Four-photon Rabi model with a Kerr term: which of two sectors lies lower

A doublet (σz = ±1, σ₊ = σ₋† = |↑⟩⟨↓|) couples to an untruncated oscillator a. In units of a's quantum,
H = a†a + 0.25σz + 0.5a†²a² + 0.05(a⁴ + a†⁴)(σ₊ + σ₋).
E₁ is the lowest energy among the states that H connects to |0,↓⟩ (no quanta), and E₂ the same for |1,↑⟩. Enclose E₂ − E₁.

Bounds are rounded outwards (lower ones down, upper ones up), and pivots are rounded down. Gaps come from the printed numbers.

First sector. a⁴σ₊ annihilates |0,↓⟩, and a†⁴σ₊ and a†⁴σ₋ alternately generate |0,↓⟩, |4,↑⟩, |8,↓⟩, |12,↑⟩, |16,↓⟩, …. In this chain d(n) = ⟨n|H|n⟩ and β(n) = ⟨n−1|H|n⟩², counting sites from 0.
|8j,↓⟩: d(2j) = 8j − 0.25 + 0.5(8j)(8j−1) = 32j² + 4j − 0.25, β(2j) = 0.0025(8j)(8j−1)(8j−2)(8j−3).
|8j+4,↑⟩: d(2j+1) = (8j+4) + 0.25 + 0.5(8j+4)(8j+3) = 32j² + 36j + 10.25, β(2j+1) = 0.0025(8j+4)(8j+3)(8j+2)(8j+1).
Thus d = −0.25, 10.25, 35.75, 78.25, 135.75, 210.25, 299.75, 406.25, … and β = 0, 0.06, 4.2, 29.7, 109.2, 290.7, 637.56, 1228.5, ….

Second sector. a⁴σ₋ annihilates |1,↑⟩, and a†⁴σ₋ and a†⁴σ₊ alternately generate |1,↑⟩, |5,↓⟩, |9,↑⟩, |13,↓⟩, |17,↑⟩, ….
|8j+1,↑⟩: d(2j) = (8j+1) + 0.25 + 0.5(8j+1)(8j) = 32j² + 12j + 1.25, β(2j) = 0.0025(8j+1)(8j)(8j−1)(8j−2).
|8j+5,↓⟩: d(2j+1) = (8j+5) − 0.25 + 0.5(8j+5)(8j+4) = 32j² + 44j + 14.75, β(2j+1) = 0.0025(8j+5)(8j+4)(8j+3)(8j+2).
Thus d = 1.25, 14.75, 45.25, 90.75, 153.25, 230.75, 325.25, 434.75, … and β = 0, 0.3, 7.56, 42.9, 142.8, 359.1, 759, 1425.06, ….

In the first sector, ψ = (50, −1) has Σψ² = 2501 and Σdψ² = −625 + 10.25 = −614.75, and the links subtract 2(50√0.06) ≥ 24.4, so ⟨H⟩ ≤ (−614.75 − 24.4)/2501 ≤ −0.255. For any weight q > 0, a link can lower the energy by at most qψ(n)² + (β/q)ψ(n−1)², by a completed square. So H ≥ diag R, with R(n) = d(n) − q(n) − β(n+1)/q(n+1) and q(0) = 0. In the second sector, q(2j) = 0.4(8j+1)(8j) and q(2j+1) = 0.4(8j+5)(8j+4) give
R(2j) = 32j² + 12j + 1.25 − 0.4(8j+1)(8j) − 0.00625(8j+3)(8j+2) = 6j² + 8.55j + 1.2125,
R(2j+1) = 32j² + 44j + 14.75 − 0.4(8j+5)(8j+4) − 0.00625(8j+7)(8j+6) = 6j² + 14.55j + 6.4875.
Beyond site 3, R(n) ≥ R(4) = 42.3125 ≥ x = 1.226, so there the pivots of H − x, eliminated inwards by p(n) = d(n) − x − β(n+1)/p(n+1), are at least q(n). From q(4) = 108.8, rounding down:
p(3): 89.524 − 142.8/108.8 → 88.211
p(2): 44.024 − 42.9/88.211 → 43.537
p(1): 13.524 − 7.56/43.537 → 13.35
p(0): 0.024 − 0.3/13.35 → 0.001
All are positive, so E₂ ≥ 1.226 > −0.255 ≥ E₁.

Conversely, for E₂, ψ = (50, −2) has Σψ² = 2504 and Σdψ² = 3125 + 59 = 3184, and the links subtract 2(100√0.3) ≥ 109.5, so ⟨H⟩ ≤ (3184 − 109.5)/2504 ≤ 1.228. For E₁, q(2j) = 0.4(8j)(8j−1) and q(2j+1) = 0.4(8j+4)(8j+3) give
R(2j) = 32j² + 4j − 0.25 − 0.4(8j)(8j−1) − 0.00625(8j+2)(8j+1) = 6j² + 7.05j − 0.2625,
R(2j+1) = 32j² + 36j + 10.25 − 0.4(8j+4)(8j+3) − 0.00625(8j+6)(8j+5) = 6j² + 13.05j + 5.2625.
Beyond site 3, R(n) ≥ R(4) = 37.8375 ≥ x = −0.257, and from q(4) = 96:
p(3): 78.507 − 109.2/96 → 77.369
p(2): 36.007 − 29.7/77.369 → 35.623
p(1): 10.507 − 4.2/35.623 → 10.389
p(0): 0.007 − 0.06/10.389 → 0.001
Hence 1.481 ≤ E₂ − E₁ ≤ 1.228 + 0.257 = 1.485.

With more digits, and the two gaps' sum relative to the splitting of about 1.48:
last site kept | E₁ | E₂ | both gaps/splitting | decided | time
1 | [−0.25582, −0.25571] | [1.22737, 1.22782] | 3.8e-4 | yes | 10 ms
2 | [−0.2557763, −0.2557752] | [1.2275247, 1.2275294] | 3.9e-6 | yes | 10 ms
3 | [−0.255775968, −0.255775956] | [1.227526111, 1.227526160] | 4.1e-8 | yes | 10 ms
So 1.483302067 ≤ E₂ − E₁ ≤ 1.483302128 from the last row, against 1.5 without the coupling. The last row's upper states have ⟨a†a⟩ ≈ 0.00224 and ⟨σz⟩ ≈ −0.999, against ⟨a†a⟩ ≈ 1.01 and ⟨σz⟩ ≈ 0.997 (uncertified).

With the couplings scaled by λ:
λ | E₂ − E₁
0.25 | [1.498, 1.499]
0.5 | [1.495, 1.496]
0.75 | [1.490, 1.491]
1 | [1.483, 1.484]
1.25 | [1.473, 1.474]
1.5 | [1.461, 1.462]
2 | [1.430, 1.431]